Conserved strings in a cluster–Ising model on a graph of five sites and seven bonds

Each site has a spin ½ with Pauli matrices X, Y, Z, and a string is a product of these. Find the lowest eigenvalue E₀, and the next, of
  (a) H = −4X₁Z₂Z₃Z₄ − 4Z₁X₂Z₃Z₄ − 4Z₁Z₂X₃Z₄ − 4Z₁Z₂Z₃X₄Z₅ − 4Z₄X₅ + Y₁Y₂ + Y₁Y₃ + Y₁Y₄ + Y₂Y₃ + Y₂Y₄ + Y₃Y₄ + Y₄Y₅
  (b) H = −2X₁Z₂Z₃Z₄ − 2Z₁X₂Z₃Z₄ − 2Z₁Z₂X₃Z₄ − 3Z₁Z₂Z₃X₄Z₅ − 3Z₄X₅ − 4Y₁Y₂ − 4Y₁Y₃ − Y₁Y₄ − 4Y₂Y₃ − Y₂Y₄ − Y₃Y₄ − 2Y₄Y₅
  (c) H = −3X₁Z₂Z₃Z₄ − 3Z₁X₂Z₃Z₄ − 3Z₁Z₂X₃Z₄ − 3Z₁Z₂Z₃X₄Z₅ − 3Z₄X₅ − Y₁Y₂ − Y₁Y₃ − Y₁Y₄ − Y₂Y₃ − Y₂Y₄ − Y₃Y₄ − Y₄Y₅

Lower bounds are rounded down. Percentages come from the rounded numbers as printed.

(a) A sum Σ aP of mutually anticommuting strings squares to Σ a², so it is at least −√(Σ a²). Splitting the terms into such groups,
  −4X₁Z₂Z₃Z₄ + Y₄Y₅ ≥ −√(16 + 1) = −√17
  Y₃Y₄ − 4Z₄X₅ ≥ −√(1 + 16) = −√17
  Y₁Y₂ + Y₁Y₃ + Y₂Y₃ − 4Z₁Z₂X₃Z₄ − 4Z₁X₂Z₃Z₄ + Y₁Y₄ + Y₂Y₄ − 4Z₁Z₂Z₃X₄Z₅ ≥ −17 (term by term)
and E₀ ≥ −17 − 2√17 ≥ −25.2463.

The independent strings q₁ = Y₁Y₂, q₂ = Y₁Y₃ and q₃ = Z₁Z₂Z₃X₄Z₅ commute with each other and with every term, so each can be set to ±1. Since Z₁X₂Z₃Z₄ = q₁·X₁Z₂Z₃Z₄, Z₁Z₂X₃Z₄ = q₂·X₁Z₂Z₃Z₄, Y₂Y₄ = q₁·Y₁Y₄, Y₃Y₄ = q₂·Y₁Y₄, Z₁Z₂Z₃X₄Z₅ = q₃, Y₁Y₂ = q₁, Y₁Y₃ = q₂, Y₂Y₃ = q₁q₂,
  H = −4q₃ + q₁ + q₂ + q₁q₂ + (−4 − 4q₁ − 4q₂)X₁Z₂Z₃Z₄ + Y₄Y₅ − 4Z₄X₅ + (1 + q₁ + q₂)Y₁Y₄.
Here X₁Z₂Z₃Z₄ and Y₄Y₅ anticommute, and Z₄X₅ and Y₁Y₄ anticommute, while the two groups commute. In a sector both groups and their product are traceless, so each gives a square root with either sign.

Each row is a sector. Its lowest level is the constant, if any, minus the length of each vector of coefficients.
q₁ q₂ q₃ | constant | coefficients of X₁Z₂Z₃Z₄, Y₄Y₅ | coefficients of Z₄X₅, Y₁Y₄ | lowest level
+ + + | −1 | (−12, 1) | (−4, 3) | −6 − √145 ≈ −18.042
+ + − | 7 | (−12, 1) | (−4, 3) | 2 − √145 ≈ −10.042
+ − + | −5 | (−4, 1) | (−4, 1) | −5 − 2√17 ≈ −13.246
+ − − | 3 | (−4, 1) | (−4, 1) | 3 − 2√17 ≈ −5.246
− + + | −5 | (−4, 1) | (−4, 1) | −5 − 2√17 ≈ −13.246
− + − | 3 | (−4, 1) | (−4, 1) | 3 − 2√17 ≈ −5.246
− − + | −5 | (4, 1) | (−4, −1) | −5 − 2√17 ≈ −13.246
− − − | 3 | (4, 1) | (−4, −1) | 3 − 2√17 ≈ −5.246

Each choice of the q's and of the roots' signs holds one state. So E₀ = −6 − √145 ≈ −18.0416, with one state. The next level is −5 − 2√17, and the gap is 1 − 2√17 + √145 ≈ 4.7954. The first bound was 40% too low.

(b) Grouping the terms,
  −2X₁Z₂Z₃Z₄ − 2Y₄Y₅ ≥ −√(4 + 4) = −2√2
  −Y₃Y₄ − 3Z₄X₅ ≥ −√(1 + 9) = −√10
  −4Y₁Y₂ − 4Y₁Y₃ − 4Y₂Y₃ − 2Z₁Z₂X₃Z₄ − 2Z₁X₂Z₃Z₄ − Y₁Y₄ − Y₂Y₄ − 3Z₁Z₂Z₃X₄Z₅ ≥ −21 (term by term)
and E₀ ≥ −21 − 2√2 − √10 ≥ −26.9908.

As before,
  H = −3q₃ − 4q₁ − 4q₂ − 4q₁q₂ + (−2 − 2q₁ − 2q₂)X₁Z₂Z₃Z₄ − 2Y₄Y₅ − 3Z₄X₅ + (−1 − q₁ − q₂)Y₁Y₄.

q₁ q₂ q₃ | constant | coefficients of X₁Z₂Z₃Z₄, Y₄Y₅ | coefficients of Z₄X₅, Y₁Y₄ | lowest level
+ + + | −15 | (−6, −2) | (−3, −3) | −15 − 3√2 − 2√10 ≈ −25.567
+ + − | −9 | (−6, −2) | (−3, −3) | −9 − 3√2 − 2√10 ≈ −19.567
+ − + | 1 | (−2, −2) | (−3, −1) | 1 − 2√2 − √10 ≈ −4.991
+ − − | 7 | (−2, −2) | (−3, −1) | 7 − 2√2 − √10 ≈ 1.009
− + + | 1 | (−2, −2) | (−3, −1) | 1 − 2√2 − √10 ≈ −4.991
− + − | 7 | (−2, −2) | (−3, −1) | 7 − 2√2 − √10 ≈ 1.009
− − + | 1 | (2, −2) | (−3, 1) | 1 − 2√2 − √10 ≈ −4.991
− − − | 7 | (2, −2) | (−3, 1) | 7 − 2√2 − √10 ≈ 1.009

Each choice of the q's and of the roots' signs holds one state. So E₀ = −15 − 3√2 − 2√10 ≈ −25.5672, with one state. The next level is −9 − 3√2 − 2√10, and the gap is 6. The first bound was 5.6% too low.

(c) Grouping the terms,
  −3X₁Z₂Z₃Z₄ − Y₄Y₅ ≥ −√(9 + 1) = −√10
  −Y₃Y₄ − 3Z₄X₅ ≥ −√(1 + 9) = −√10
  −Y₁Y₂ − Y₁Y₃ − Y₂Y₃ − 3Z₁Z₂X₃Z₄ − 3Z₁X₂Z₃Z₄ − Y₁Y₄ − Y₂Y₄ − 3Z₁Z₂Z₃X₄Z₅ ≥ −14 (term by term)
and E₀ ≥ −14 − 2√10 ≥ −20.3246.

As before,
  H = −3q₃ − q₁ − q₂ − q₁q₂ + (−3 − 3q₁ − 3q₂)X₁Z₂Z₃Z₄ − Y₄Y₅ − 3Z₄X₅ + (−1 − q₁ − q₂)Y₁Y₄.

q₁ q₂ q₃ | constant | coefficients of X₁Z₂Z₃Z₄, Y₄Y₅ | coefficients of Z₄X₅, Y₁Y₄ | lowest level
+ + + | −6 | (−9, −1) | (−3, −3) | −6 − 3√2 − √82 ≈ −19.298
+ + − | 0 | (−9, −1) | (−3, −3) | −3√2 − √82 ≈ −13.298
+ − + | −2 | (−3, −1) | (−3, −1) | −2 − 2√10 ≈ −8.325
+ − − | 4 | (−3, −1) | (−3, −1) | 4 − 2√10 ≈ −2.325
− + + | −2 | (−3, −1) | (−3, −1) | −2 − 2√10 ≈ −8.325
− + − | 4 | (−3, −1) | (−3, −1) | 4 − 2√10 ≈ −2.325
− − + | −2 | (3, −1) | (−3, 1) | −2 − 2√10 ≈ −8.325
− − − | 4 | (3, −1) | (−3, 1) | 4 − 2√10 ≈ −2.325

Each choice of the q's and of the roots' signs holds one state. So E₀ = −6 − 3√2 − √82 ≈ −19.2980, with one state. The next level is −3√2 − √82, and the gap is 6. The first bound was 5.3% too low.